Smearing bounds for a quantum plasma of three species

Point charges Z fill space on a rigid background of charge density −3/(4πr_s³), with Coulomb forces, in Hartree units. We bound the ground-state energy per particle, ε, at r_s = 0.06, 0.4, 1 and 5.

Species | Fixed share | Z | Mass | Statistics
A | 0.4 | 3 | 1 | Bose
B | 0.5 | 4 | 2 | Fermi, four flavours
C | 0.1 | 5 | 5 | Fermi, one flavour

Bounds are rounded outwards (lower ones down, upper ones up), and each species' trial energy is rounded up. Gaps come from the printed numbers.

Following Lieb and Narnhofer, smear each charge over a radius R, with a share Q(y) of it within yR. By Newton's theorem that lowers the repulsion, and with the self-energies Z²α/R added the electrostatic energy is positive. Here α = (1 + ∫₀¹Q²/y² dy)/2. The background costs ZβR²/(2r_s³) more, with β = ∫₀¹y² dQ. The best R = r_s∛(Zα/β) bounds the potential energy by −cZ^(5/3)/r_s, where c = (3/2)∛(α²β).

(a) The density ∝ (1 + 4y)(1 − y)/y² has Q = (6/7)y + (9/7)y² − (8/7)y³, so Q²/y² = 36/49 + (108/49)y − (15/49)y² − (144/49)y³ + (64/49)y⁴. Then 2α = 1 + 36/49 + 54/49 − 5/49 − 36/49 + 64/245 = 554/245, and β = 2/7 + 9/14 − 24/35 = 17/70. So ∛(α/β) = 1.670 and c ≤ 1.0157.

(b) The density ∝ y(1 + 3y³)(1 − y³) has Q = (35/33)y⁴ + (40/33)y⁷ − (14/11)y¹⁰, so Q²/y² = (1225/1089)y⁶ + (2800/1089)y⁹ − (1340/1089)y¹² − (1120/363)y¹⁵ + (196/121)y¹⁸. Then 2α = 1 + 175/1089 + 280/1089 − 1340/14157 − 70/363 + 196/2299 = 36330/29887, and β = 70/99 + 280/297 − 35/33 = 175/297. So ∛(α/β) = 1.010 and c ≤ 0.9024.

(c) The density ∝ y³(1 + 5y²)(1 − y⁴) has Q = (20/33)y⁶ + (25/11)y⁸ − (4/11)y¹⁰ − (50/33)y¹², so Q²/y² = (400/1089)y¹⁰ + (1000/363)y¹² + (1715/363)y¹⁴ − (3800/1089)y¹⁶ − (2452/363)y¹⁸ + (400/363)y²⁰ + (2500/1089)y²². Then 2α = 1 + 400/11979 + 1000/4719 + 343/1089 − 3800/18513 − 2452/6897 + 400/7623 + 2500/25047 = 9327394432/8098271181, and β = 5/11 + 20/11 − 10/33 − 100/77 = 155/231. So ∛(α/β) = 0.9503 and c ≤ 0.9090.

The uniform ball has α = β = 3/5 and c = 9/10, the best of these. Here ⟨Z^(5/3)⟩ = 0.4 × 6.24025 + 0.5 × 10.0794 + 0.1 × 14.6201 = 8.99781, which one radius for all would raise to ∛(⟨Z²⟩²⟨Z⟩) = ∛(14.1² × 3.7) = 9.02707. Ideal Fermi seas bound the kinetic energy by (0.5 × 0.0916512 + 0.1 × 0.0315931)/r_s² = 0.0489849/r_s². From above, fermions take the best of a Fermi sea, a polarized one and a polarized determinant of Gaussians on a bcc lattice while bosons take a Bogoliubov state or a bcc crystal of Gaussians. The species are either mixed but independent, or apart in neutral domains, and the table has each one's energy per particle.

r_s | 0.06 | 0.4 | 1 | 5
ε ≥, uniform balls of one radius | −121.8 | −20.01 | −8.076 | −1.623
ε ≥, (a) | −138.8 | −22.55 | −9.091 | −1.826
ε ≥, (b) | −121.8 | −20.00 | −8.071 | −1.622
ε ≥, (c) | −122.8 | −20.15 | −8.131 | −1.634
ε ≥, uniform balls with R ∝ ∛Z | −121.4 | −19.94 | −8.050 | −1.618
A mixed | −21.2 (Bogoliubov) | −3.87 (crystal) | −2.359 (crystal) | −0.635 (crystal)
B mixed | −24.3 (sea) | −12.23 (crystal) | −5.796 (crystal) | −1.331 (crystal)
C mixed | −74.5 (crystal) | −14.62 (crystal) | −6.169 (crystal) | −1.295 (crystal)
ε ≤, mixed | −28.0 | −9.12 | −4.458 | −1.049
A apart | −29.6 (Bogoliubov) | −5.22 (Bogoliubov) | −2.992 (crystal) | −0.885 (crystal)
B apart | −22.7 (sea) | −14.20 (crystal) | −6.902 (crystal) | −1.616 (crystal)
C apart | −116.6 (crystal) | −26.81 (crystal) | −11.595 (crystal) | −2.485 (crystal)
ε ≤, apart | −34.8 | −11.86 | −5.807 | −1.410
best gap/(0.9⟨Z^(5/3)⟩/r_s) | 64% | 40% | 28% | 13%